One electron on the bare nuclei of CH₄OSi (SMILES O=C[SiH3])

The 7 nuclei of CH₄OSi are fixed by this idealized Z-matrix, in bohr and degrees:
O1
C2 O1 2.3
Si3 C2 3.55 O1 120
H4 C2 2.1 O1 124 Si3 180
H5 Si3 2.8 C2 113 O1 60
H6 Si3 2.8 C2 110 O1 180
H7 Si3 2.8 C2 113 O1 −60
One nonrelativistic electron in ℝ³ has H = −½Δ − Σ Zᵢ/rᵢ in atomic units. We enclose the deepest levels of this ion, CH₄OSi³¹⁺.

Bounds are rounded outwards (lower ones down, upper ones up). Percentages come from the printed numbers.

Near a nucleus Z, the other 6 attract by Φ + U₁ + U₂ + …, where the multipole Uₗ has the angular mean square (Mₗrˡ)²/(2l+1), so M₁ is the field. Its 1s level should be near e = −Z²/2 − Φ. Distances are shown rounded, but all sums use them unrounded.
O1: Φ = 6/2.3 + 14/5.10 + 1/3.89 + 2×1/6.25 + 1/7.31 ≈ 6.066, so e ≈ −38.066. The fields, 1.1 from C2, 0.54 from Si3, 0.066 from H4, 0.026 from H5 and 2 more, combine to M₁ = 1.70; M₂ = 0.562 and M₃ = 0.218.
Si3: Φ = 8/5.10 + 6/3.55 + 1/4.85 + 3×1/2.8 ≈ 4.535, so e ≈ −102.535. The fields, 0.48 from C2, 0.31 from O1, 0.13 from H5, 0.13 from H6 and 2 more, combine to M₁ = 0.662; M₂ = 0.151 and M₃ = 0.074.

Cutting space into disjoint balls and their exterior, with Neumann conditions, lowers every level. For a nucleus alone in a ball of radius d, the slopes of hydrogen's regular s and p solutions at Zd give floors, in units of Z²: Si (d = 1) has its first two levels above −0.501×196 and −0.127×196; O (d = 1.1) has its first two levels above −0.501×64 and −0.151×64; C (d = 0.7) has no level under −0.522×36; H (d = 0.6) has no level under −2.557. In Si3's ball the others attract by at most Σ Z/(distance − 1) ≈ 8/4.10 + 6/2.55 + 1/3.85 + 3×1/1.8, which rounds up to 6.3. The exterior's potential is harmonic, so it is lowest on some ball's surface. For each ball, here are that attraction, the floors under its first two levels, and the floor under the potential on its surface.
ball | others | first | second | surface
O1 | 9.5 | −41.6 | −19.2 | −16.8
C2 | 11.3 | −30.1 | – | −19.9
Si3 | 6.3 | −104.5 | −31.2 | −20.3
H4 (the worst H) | 10.3 | −12.9 | – | −12.0
So at most 2 levels lie under ρ = −31.2, set by Si3's second level, and the ground energy is at least −104.5, against −512 for the united atom. The balls tried give no ρ a full hartree above the 1s levels of C, so those aren't enclosed.

With that count, Temple's lower bound lies about σ²/(−31.2 − e) under the energy of a trial function with variance σ². A plain 1s has σ² ≈ M₁²/Z² + 9M₂²/2Z⁴ + 45M₃²/Z⁶. The factor 1 + Σ Uₗ(1/(lZ²) + r/((l+1)Z)), over l ≤ L, cancels those multipoles and gains about 9M₁²/4Z⁴ + 15M₂²/2Z⁶ + 525M₃²/8Z⁸.
O1: σ² ≈ 1.70²/64 + 0.562²/910 + 0.218²/5825 ≈ 0.046, and with every remainder bounded it is at most 0.046, costing 0.046/6.87 = 0.0067. Polarizing gains 0.0016 + 9.0×10⁻⁶ + 1.9×10⁻⁷, and leaves σ² ≤ 0.00049, 3.4×10⁻⁵, 2.2×10⁻⁵ for L = 1, 2, 3.
Si3: σ² ≈ 0.662²/196 + 0.151²/8537 + 0.074²/167323 ≈ 0.0022, and with every remainder bounded it is at most 0.0023, costing 0.0023/71.3 = 3.2×10⁻⁵. Polarizing gains 2.6×10⁻⁵ + 2.3×10⁻⁸ + 2.4×10⁻¹⁰, and leaves σ² ≤ 2.9×10⁻⁶, 3.9×10⁻⁸, 5.0×10⁻⁹ for L = 1, 2, 3.

Lehmann's method treats the 2 functions together: if (H−λ)(H−ρ) is negative on the span of m of them, m levels lie between λ and ρ. Terms between sites are bounded by Cauchy–Schwarz. This and Ritz's upper bounds take 0.2 s of interval arithmetic. The table has each level's enclosure without polarization, its widths before rounding as L grows, and the best enclosure.
level | near | L=0 | widths at L=1, 2, 3 | best | width/Φ
1 | Si3 | [−102.534870, −102.534837] | 4×10⁻⁸, 5×10⁻¹⁰, 7×10⁻¹¹ | [−102.534863427, −102.534863426] | 2×10⁻⁸%
2 | O1 | [−38.0723, −38.0655] | 7×10⁻⁵, 4×10⁻⁶, 3×10⁻⁶ | [−38.067158, −38.067154] | 7×10⁻⁵%

To more digits O1's e is in [−38.0655476, −38.0655475], so level 2 lies between 0.00160 and 0.00162 below it. The balls' −104.5 was 1.9% too low.